The bottom of a frustrated band on an infinite decorated chain of four sites per cell

The operator cᵢ† puts a particle on site i. H is the sum of h over all shifts of the site numbers by multiples of 4. Enclose the lowest one-particle energy E₀ for
  (a) h = (2c₁†c₂ + 2c₁†c₄ + c₁†c₅ + 2c₂†c₃ − c₂†c₆ + c₄†c₇ + h.c.) − c₁†c₁
  (b) h = (−c₁†c₂ − c₁†c₄ − c₁†c₅ − c₂†c₃ − c₂†c₆ + c₄†c₇ + h.c.) + c₁†c₁ + c₂†c₂ + c₃†c₃ + c₄†c₄
  (c) h = (c₁†c₂ + c₁†c₄ − c₁†c₅ − c₂†c₃ − c₂†c₆ + c₄†c₇ + h.c.)
  (d) h = (c₁†c₂ − 2c₁†c₄ − c₁†c₅ − c₂†c₃ − 2c₂†c₆ − 2c₄†c₇ + h.c.) + c₁†c₁ + c₃†c₃

Bounds are rounded outwards (lower ones down, upper ones up). Percentages come from the rounded numbers as printed.

(a) For amplitudes that gain a phase z = exp(ik) per cell, H becomes
  [−1 + z + z⁻¹, 2, 0, 2]
  [2, −z − z⁻¹, 2, 0]
  [0, 2, 0, z⁻¹]
  [2, 0, z, 0]
Making every hopping negative can only lower E₀, as replacing ψ by |ψ| shows. The least ratio Hψ/ψ of any positive ψ is then a lower bound (Barta). With all hoppings negative and z = 1, (6, 5, 3, 3) goes to (−34, −28, −13, −15), so E₀ ≥ −17/3 ≥ −5.67.

With the true signs, and x = cos k in [−1, 1], the leading minors of H + 4.6 are
  2x + 3.6 ≥ 1.6, least at x = −1
  −4x² + 2x + 12.56 ≥ 6.56, least at x = −1
  −18.4x² + 1.2x + 43.376 ≥ 23.776, least at x = −1
  −80.64x² + 24.32x + 118.3296 ≥ 13.3696, least at x = −1
The last is never negative and the others are positive, so by Sylvester's criterion E₀ ≥ −4.6. But det(H + 4.5) = −77x² + 22.5x + 98.1875 is −1.3125 at x = −1, so a level lies below −4.5.

Hence −4.6 ≤ E₀ ≤ −4.5, a gap of 2.4% of the upper bound's depth below the spectrum's mean (at −1/4). Numerically (uncertified) E₀ ≈ −4.5095, so the lower bound has 91% of the slack.

(b) Now H(z) is
  [1 − z − z⁻¹, −1, 0, −1]
  [−1, 1 − z − z⁻¹, −1, 0]
  [0, −1, 1, z⁻¹]
  [−1, 0, z, 1]
With all hoppings negative and z = 1, (7, 7, 3, 3) goes to (−17, −17, −7, −7), so E₀ ≥ −17/7 ≥ −2.43.

With the true signs, the leading minors of H + 2.3 are
  −2x + 3.3 ≥ 1.3, least at x = 1
  4x² − 13.2x + 9.89 ≥ 0.69, least at x = 1
  13.2x² − 41.56x + 29.337 ≥ 0.977, least at x = 1
  39.56x² − 115.348x + 77.0321 ≥ 1.2441, least at x = 1
So E₀ ≥ −2.3. But det(H + 2.2) = 36.96x² − 103.472x + 65.8976 is −0.6144 at x = 1, so a level lies below −2.2.

Hence −2.3 ≤ E₀ ≤ −2.2, a gap of 3.1% of the upper bound's depth below the spectrum's mean (at 1). Numerically E₀ ≈ −2.2361, so the lower bound has 64% of the slack.

(c) Now H(z) is
  [−z − z⁻¹, 1, 0, 1]
  [1, −z − z⁻¹, −1, 0]
  [0, −1, 0, z⁻¹]
  [1, 0, z, 0]
With all hoppings negative and z = 1, (7, 7, 3, 3) goes to (−24, −24, −10, −10), so E₀ ≥ −24/7 ≥ −3.43.

With the true signs, the leading minors of H + 3.3 are
  −2x + 3.3 ≥ 1.3, least at x = 1
  4x² − 13.2x + 9.89 ≥ 0.69, least at x = 1
  13.2x² − 41.56x + 29.337 ≥ 0.977, least at x = 1
  39.56x² − 115.348x + 77.0321 ≥ 1.2441, least at x = 1
So E₀ ≥ −3.3. But det(H + 3.2) = 36.96x² − 103.472x + 65.8976 is −0.6144 at x = 1, so a level lies below −3.2.

Hence −3.3 ≤ E₀ ≤ −3.2, a gap of 3.1% of the upper bound's depth below the spectrum's mean (at 0). Numerically E₀ ≈ −3.2361, so the lower bound has 64% of the slack.

(d) Now H(z) is
  [1 − z − z⁻¹, 1, 0, −2]
  [1, −2z − 2z⁻¹, −1, 0]
  [0, −1, 1, −2z⁻¹]
  [−2, 0, −2z, 0]
With all hoppings negative and z = 1, (4, 9, 3, 3) goes to (−19, −43, −12, −14), so E₀ ≥ −43/9 ≥ −4.78.

With the true signs, the leading minors of H + 4.5 are
  −2x + 5.5 ≥ 3.5, least at x = 1
  8x² − 31x + 23.75 ≥ 0.75, least at x = 1
  44x² − 168.5x + 125.125 ≥ 0.625, least at x = 1
  166x² − 538.25x + 373.0625 ≥ 0.8125, least at x = 1
So E₀ ≥ −4.5. But det(H + 4.4) = 158.08x² − 497.504x + 334.9376 is −4.4864 at x = 1, so a level lies below −4.4.

Hence −4.5 ≤ E₀ ≤ −4.4, a gap of 2.0% of the upper bound's depth below the spectrum's mean (at 1/2). Numerically E₀ ≈ −4.4859, so the upper bound has 86% of the slack.